Three qubits on a chain with ZZ coupling, and one mode with transverse coupling

With Pauli matrices X, Y, Z and an untruncated oscillator a, in units of a's quantum,
H = 0.25(Z₁ + Z₂) + 0.5Z₃ − 0.5(Z₁Z₂ + Z₂Z₃) + a†a + 0.8(X₁ − X₂ + X₃)(a + a†).
Bound the ground energy E from below, by sums of squares and by constraints on the ground state's moments.

Bounds are rounded outwards (lower ones down, upper ones up). Gaps and percentages come from the printed numbers, unless stated otherwise.

H is real and commutes with Z₁Z₂Z₃(−1)^(a†a). A Ritz state with up to 25 quanta gives E ≤ −5.853745, which is S ≈ 3.85 below the uncoupled level at −2.000. Dropping the square A†A with A = 0.8(X₁ − X₂ + X₃) + a leaves −1.92 + 0.25(Z₁ + Z₂) + 0.5Z₃ + 1.28(X₁X₂ − X₁X₃ + X₂X₃) − 0.5(Z₁Z₂ + Z₂Z₃), so E ≥ −6.1145, a gap of 0.068 S.

Any other squares A†A may be dropped too, if what remains acts on the qubits alone. Letting A combine a, a† and qubit operators of the same symmetry gives −5.8863, closing 88% of that gap. Further terms in A, the best pair first, with the runners-up in brackets:
X₁X₃a and X₁X₃a†: −5.8579, 98% closed (in their place, the pair with X₂X₃a would reach about −5.8651 and that with Z₁Z₂Z₃a −5.8709).

Allowing every A that is linear in the oscillator is the same as minimizing ⟨H⟩ over moments of degree 2 with all ⟨A†A⟩ ≥ 0, and gives −5.8565. An eigenstate also has ⟨[H, O]⟩ = 0, which that optimum violates. Of the most violated cases, these four gain most, with shares from unrounded bounds:
[H, X₁Z₃a] = −0.8Z₃ − 0.8iX₁Y₃ + 0.8X₁X₂Z₃ − X₁Z₃a + 0.5iY₁Z₃a − iY₁Z₂Z₃a − 1.6i(X₁Y₃a² + X₁Y₃a†a) has the mean −0.19. Imposed alone, it closes 38% of what is left.
[H, X₂Z₃a] = 0.8Z₃ − 0.8iX₂Y₃ − 0.8X₁X₂Z₃ − iY₂a − X₂Z₃a + 0.5iY₂Z₃a − iZ₁Y₂Z₃a − 1.6i(X₂Y₃a² + X₂Y₃a†a) has the mean 0.18. Imposed alone, it closes 36% of what is left.
[H, Z₁X₃a] = −0.8Z₁ − 0.8iY₁X₃ + 0.8Z₁X₂X₃ − Z₁X₃a + iZ₁Y₃a − iZ₁Z₂Y₃a − 1.6i(Y₁X₃a² + Y₁X₃a†a) has the mean −0.15. Imposed alone, it closes 33% of what is left.
[H, Z₁Z₂X₃a] = −0.8Z₁Z₂ − 0.8i(Y₁Z₂X₃ − Z₁Y₂X₃) − iZ₁Y₃a − Z₁Z₂X₃a + iZ₁Z₂Y₃a − 1.6i(Y₁Z₂X₃a² + Y₁Z₂X₃a†a − Z₁Y₂X₃a² − Z₁Y₂X₃a†a) has the mean 0.19. Imposed alone, it closes 27% of what is left.
A ground state has ⟨O†[H, O]⟩ ≥ 0 as well, since O cannot lower its energy. One case limits the fourth moment:
O = a²: ⟨1.6(X₁a†²a − X₂a†²a + X₃a†²a) + 2a†²a²⟩ ≤ 0.

In the table O runs over the products whose commutator fits the degree, and ⟨Oᵢ†[H, Oⱼ]⟩ is a positive matrix. A row keeps the bound from a subset of its constraints if that came out higher.
constraints | moments | lower bound | gap/S | time
degree 2: squares | 103 | −5.8565 | 7.2e-4 | 20 ms
and [H, O] | 103 | −5.85393 | 4.8e-5 | 30 ms
and O†[H, O] | 103 | −5.853772 | 7.0e-6 | 0.2 s
degree 4: squares alone | 251 | −5.8565 | 7.2e-4 | 0.2 s
and O†[H, O] for O = a² | 251 | −5.8548 | 2.7e-4 | 0.2 s
and [H, O] | 251 | −5.853798 | 1.4e-5 | 0.2 s
and O†[H, O] | 251 | −5.853772* | 7.0e-6 | 3 s
*Proved, but the solver was too inaccurate to tell whether these constraints give more.
Squares of degree 4 alone gain nothing, as their quartic terms cannot cancel. The solver's residuals are bounded with the ground state's ‖aᵏψ‖ ≤ 2.4ᵏ, which follows from taking those powers for O. Maximizing ⟨H⟩ under the last row's constraints gives E ≤ −5.8515 with no trial state.

With ⟨H⟩ held below the Ritz bound, the sixth row encloses these moments of the equal mixture of ground states:
moment | first row's optimum (uncertified) | proved
⟨Z₁⟩ | −0.087 | [−0.0822, −0.0817]
⟨Z₂⟩ | −0.096 | [−0.0991, −0.0987]
⟨Z₃⟩ | −0.150 | [−0.1483, −0.1479]
⟨Z₁Z₂⟩ | 0.082 | [0.0760, 0.0764]
⟨Z₂Z₃⟩ | 0.083 | [0.0815, 0.0819]
⟨X₁a⟩ | −2.361 | [−2.364, −2.362]
⟨X₂a⟩ | 2.353 | [2.353, 2.355]
⟨X₃a⟩ | −2.343 | [−2.346, −2.344]
⟨a²⟩ | 5.646 | [5.648, 5.651]